Which solvable potential comes closest to a power plus a logarithm?

In the continuum in three dimensions, H = −∇² + V(r) (ħ = 1, mass ½), with V(r) = √r + 0.2 ln r. With n radial nodes, bound the levels (n = 0, ℓ = 0), (n = 1, ℓ = 0), (n = 0, ℓ = 2) and (n = 1, ℓ = 1) by pointwise comparison with solvable potentials. Errors, in brackets, are relative to the kinetic energy.

Bounds are rounded outwards (lower ones down, upper ones up). Errors and the gap come from the printed numbers.

Let U be V plus the centrifugal term. If U − W ≥ c everywhere, min–max puts each level above c plus W's level, and U − W ≤ c puts it below. Each c is proved in interval arithmetic, for rounded parameters. Only some of the forms tried are listed. On each side the last is the best, leaving aside any that barely improves on a simpler one. Errors are measured from the middle of the node count's interval.

For n = 0, ℓ = 0, U = √r + 0.2 ln r, and a validated node count gives 1.9633 < E < 1.9634, with a kinetic energy near 0.449.
- The Coulomb form, W = s(s − 1)/r² − b/r, has the level −b²/(2n + 2s)². With s = 1 and b = 1.28: W = −1.28/r and U − W ≥ 2.1584, tightest at r ≈ 1.6. Adding −(1.28/2)² ≈ −0.4096 gives E ≥ 1.748 (48%).
- The Pöschl–Teller form, W = α²s(s − 1)/sinh²(αr) − α²b(b + 1) sech²(αr), has the level −α²(b − s − 2n)² if b > s + 2n. With α = 0.41, s = 0.89 and b = 2.6: W = −0.01645699/sinh²(0.41r) − 1.573416 sech²(0.41r) and U − W ≥ 2.4097, tightest at r ≈ 0.72 and 2.7. Adding −(0.41·1.71)² ≈ −0.4915 gives E ≥ 1.918 (10%).
- From below, the search found no gain from moving s away from 1 in the Coulomb form.
- The oscillator form, W = s(s − 1)/r² + b²r², has the level b(4n + 2s + 1). With s = 1 and b = 0.314: W = 0.098596r² and U − W ≤ 1.1638, tightest at r ≈ 2.2. Adding 0.314·3 ≈ 0.9420 gives E ≤ 2.106 (32%).
- The trigonometric Rosen–Morse form, W = s(s − 1)α²/sin²(αr) − bα cot(αr), has the level −b²/(2n + 2s)² + α²(n + s)² inside a wall at π/α. With α = 0.51, s = 1.31 and b = 1.44: W = 0.10562661/sin²(0.51r) − 0.7344 cot(0.51r) and U − W ≤ 1.878, tightest at r ≈ 0.81 and 2.8. Adding 0.6681² − (1.44/2.62)² ≈ 0.1443 gives E ≤ 2.023 (13%).
- From above, the search found no gain from moving s away from 1 in the oscillator form.
The gap is 23%. This is how far the two best curves lie from U:
r | 0.5 | 1.1 | 1.9 | 3.1 | 4.4
probability inside r | 2% | 16% | 48% | 86% | 98%
Pöschl–Teller, below | 0.054 | 0.026 | 0.024 | 0.009 | 0.148
trigonometric Rosen–Morse, above | 0.152 | 0.015 | 0.022 | 0.004 | 0.243

For n = 1, ℓ = 0, U = √r + 0.2 ln r, and a validated node count gives 2.8101 < E < 2.8102, with a kinetic energy near 0.592.
- Pöschl–Teller, with α = 0.26, s = 0.86 and b = 5.21: W = −0.00813904/sinh²(0.26r) − 2.18713716 sech²(0.26r) and U − W ≥ 3.1231, tightest at r ≈ 0.71 and 4.8. Adding −(0.26·2.35)² ≈ −0.3733 gives E ≥ 2.749 (10%).
- Oscillator, with s = 1 and b = 0.181: W = 0.032761r² and U − W ≤ 1.7598, tightest at r ≈ 4.4. Adding 0.181·7 ≈ 1.2670 gives E ≤ 3.027 (37%).
- Trigonometric Rosen–Morse, with α = 0.32, s = 1.54 and b = 2.39: W = 0.08515584/sin²(0.32r) − 0.7648 cot(0.32r) and U − W ≤ 2.4539, tightest at r ≈ 0.90 and 5.3. Adding 0.8128² − (2.39/5.08)² ≈ 0.4393 gives E ≤ 2.894 (14%).

For n = 0, ℓ = 2, U = √r + 0.2 ln r + 6/r², and a validated node count gives 2.94706 < E < 2.94707, with a kinetic energy near 0.613.
- Coulomb, with s = 3 and b = 4.62: W = 6/r² − 4.62/r and U − W ≥ 3.4316, tightest at r ≈ 3.9. Adding −(4.62/6)² ≈ −0.5929 gives E ≥ 2.838 (18%).
- Pöschl–Teller, with α = 0.17, s = 2.71 and b = 7.78: W = 0.13392549/sinh²(0.17r) − 1.97411276 sech²(0.17r) and U − W ≥ 3.68218, tightest at r ≈ 2.6 and 5.2. Adding −(0.17·5.07)² ≈ −0.74287 gives E ≥ 2.9393 (1.3%).
- Oscillator, with s = 3 and b = 0.179: W = 6/r² + 0.032041r² and U − W ≤ 1.7737, tightest at r ≈ 4.4. Adding 0.179·7 ≈ 1.2530 gives E ≤ 3.027 (13%).
- Trigonometric Rosen–Morse, with α = 0.21, s = 3.76 and b = 5.31: W = 0.45765216/sin²(0.21r) − 1.1151 cot(0.21r) and U − W ≤ 2.83004, tightest at r ≈ 2.8 and 5.4. Adding 0.7896² − (5.31/7.52)² ≈ 0.12487 gives E ≤ 2.9550 (1.3%).

For n = 1, ℓ = 1, U = √r + 0.2 ln r + 2/r², and a validated node count gives 3.1645 < E < 3.1646, with a kinetic energy near 0.652.
- Coulomb, with s = 2 and b = 4.59: W = 2/r² − 4.59/r and U − W ≥ 3.4239, tightest at r ≈ 3.9. Adding −(4.59/6)² ≈ −0.5852 gives E ≥ 2.838 (50%).
- Pöschl–Teller, with α = 0.17, s = 1.73 and b = 8.35: W = 0.03649781/sinh²(0.17r) − 2.25629525 sech²(0.17r) and U − W ≥ 3.7548, tightest at r ≈ 1.7 and 6.4. Adding −(0.17·4.62)² ≈ −0.6169 gives E ≥ 3.137 (4.2%).
- Oscillator, with s = 2 and b = 0.152: W = 2/r² + 0.023104r² and U − W ≤ 1.9875, tightest at r ≈ 5.4. Adding 0.152·9 ≈ 1.3680 gives E ≤ 3.356 (29%).
- Trigonometric Rosen–Morse, with α = 0.23, s = 2.7 and b = 4.25: W = 0.242811/sin²(0.23r) − 0.9775 cot(0.23r) and U − W ≤ 2.8017, tightest at r ≈ 1.7 and 6.3. Adding 0.851² − (4.25/7.4)² ≈ 0.3944 gives E ≤ 3.197 (5.0%).

By these comparisons, the step from (n = 1, ℓ = 0) up to (n = 0, ℓ = 2) is between 0.04 and 0.21, which proves their order.